The occupation of 5σ in triplet LiN from energy bounds alone

LiN has a bond of 1.86 Å, with z pointing from Li to N. Ĥ is the Coulomb Hamiltonian of 6 electrons (4 more are frozen) in 9 orbitals: 3σ² 4σ² 1π² of Hartree–Fock (ROHF) in cc-pVTZ, and the 5 virtual combinations with the largest summed exchange integrals with them. Its rounded integrals define a finite-basis problem, not the continuum one. Energies are in mEh, with totals counted from E(ROHF) = −61.829 Eh. The spin-averaged Fock levels are 3σ −826 (88% on N), 4σ −305 (96% on N), 1π −61 (95% on N), 5σ 3033, 2π 3136 and 1δ 3291. Percentages are uncertified weights of orbitals on atoms and, below, of vectors in excitations i → a of the ROHF determinant (only the largest are listed).

ψ is the lowest of 852 ³A₂ states (in C₂v), and A is the occupation of 5σ, the number of electrons in that orbital. Operators are projected on these states. Enclose ⟨A⟩ in ψ from the concavity of the lowest energy of Ĥ + λA, using a sharp floor under the second level and these trial states, found anew at each λ in fixed orbitals: configuration interaction truncated by excitation rank. Bounds are rounded outwards. Widths are taken from the printed bounds; other table entries, intermediate steps and diagnostics use unrounded values.

As exceptions, the worked example's bounds on ⟨A⟩, its δ, each λ* and ratios quoted in the text come from the printed numbers. The Ritz bound U is rounded up, and Temple's L down.

The ROHF value is 0. A's spectrum lies between A₋ = 0 and A₊ = 2. With ψ as a trial state, the lowest ³A₂ level of Ĥ + λA obeys E₀(λ) ≤ E₀(0) + λ⟨A⟩. So ⟨A⟩ is enclosed by a Ritz bound U ≥ E₀(0) and Temple's L = E − σ²/(β − E) ≤ E₀(±λ), where E and σ are a trial state's mean energy and spread. β is the second level (at λ = 0, 90% 4σ → 5σ) rounded down, and is proved by an untimed Cholesky factorization after lifting the lowest state. λ is in mEh.

CISDT (398 functions) has U = −43.081. At λ = 500, L = −41.8698 − 24.668²/(2765 + 41.8698) ≈ −42.087, so ⟨A⟩ ≥ (−42.087 + 43.081)/500 ≈ 0.0019. At λ = −500, L = −44.6764 − 26.100²/(2181 + 44.6764) ≈ −44.983, so ⟨A⟩ ≤ (−43.081 + 44.983)/500 ≈ 0.0039.
λ | E | σ | β | L | ⟨A⟩
−2000 | −56.288 | 34.0 | 687 | −57.840 | ≤ 0.0074
−1000 | −46.897 | 27.3 | 1686 | −47.329 | ≤ 0.0043
−500 | −44.676 | 26.1 | 2181 | −44.983 | ≤ 0.0039
−200 | −43.664 | 25.6 | 2475 | −43.924 | ≤ 0.0043
−100 | −43.364 | 25.4 | 2571 | −43.612 | ≤ 0.0054
0 | −43.082 | 25.3 | 2665 | −43.318 | –
100 | −42.814 | 25.1 | 2744 | −43.041 | ≥ 0.0004
200 | −42.560 | 25.0 | 2762 | −42.783 | ≥ 0.0014
500 | −41.870 | 24.7 | 2765 | −42.087 | ≥ 0.0019
1000 | −40.912 | 24.2 | 2766 | −41.122 | ≥ 0.0019
2000 | −39.487 | 23.6 | 2767 | −39.685 | ≥ 0.0016

Summed over excited states, the uncertified curvature −E₀″(0) is χ = 2×0.0183²/3161 (86% 3σ → 5σ) + 2×0.0247²/3398 (93% 3σ → 5σ) + 2×0.0234²/5975 (37% 4σ 1π → 5σ 2π) + 2×0.0228²/6484 (64% 3σ² → 5σ²) + … ≈ 1.51×10⁻⁶. If the uncertainty δ = U − L(0) = 0.237 and χ stayed constant, ±λ would give a width of 2δ/λ + χλ, which is least, 0.0017, at λ* = √(0.474/(1.51×10⁻⁶)) ≈ 560. Of the actual 0.0020, rounding aside, about 45% comes from the errors of L, 42% from curvature and the rest from the error of U. Upper bounds E cannot replace L: doing so at λ = ±5 would claim [0.0027470, 0.0027545], and miss the true 0.0027603.

For each trial space, trying round λ in a range set by λ*, the excitation gap and A's spread, and with the width in units of 0.00276, the distance from ROHF's 0 to the uncertified true 0.00276:
trial | dimension | ms each | δ | λ* | best λ tried | lower | upper | width
ROHF | 1 | <0.1 | 82 | 10000 | 20000, −1000 | A₋ | 0.14 | 51
CIS | 15 | 0.2 | 68 | 9500 | 20000, −1000 | A₋ | 0.11 | 40
CISD | 108 | 0.5 | 1.0 | 1200 | 2000, −1000 | 0.0013 | 0.0057 | 1.6
CISDT | 398 | 6 | 0.24 | 560 | ±500 | 0.0019 | 0.0039 | 0.72
CISDTQ | 720 | 28 | 0.0011 | 38 | ±50 | 0.00270 | 0.00283 | 0.047
CISDTQ5 | 840 | 44 | 5.2×10⁻⁵ | 8.3 | ±10 | 0.002747 | 0.002774 | 0.0098

From CISDT to CISDTQ5, δ shrinks 4600-fold and the width 74-fold. The largest changes of occupation from ROHF are 3σ −0.007, 4σ −0.005, 5σ +0.003, 2π +0.005 and 1δ +0.005 (uncertified).

Varying Li–N, with new orbitals, CISDTQ5 gives:
Li–N | ROHF value | β − U | δ | λ | lower | upper
1.60 Å | 0 | 2808 | 5.4×10⁻⁵ | ±10 | 0.002675 | 0.002701
1.86 Å | 0 | 2708 | 5.2×10⁻⁵ | ±10 | 0.002747 | 0.002774
2.20 Å | 0 | 2528 | 5.2×10⁻⁵ | ±10 | 0.002845 | 0.002873
2.50 Å | 0 | 2421 | 5.1×10⁻⁵ | ±10 | 0.002916 | 0.002945
3.00 Å | 0 | 2309 | 5.1×10⁻⁵ | ±10 | 0.002997 | 0.003028

So ⟨A⟩ rises at each step from 1.60 Å to 3.00 Å.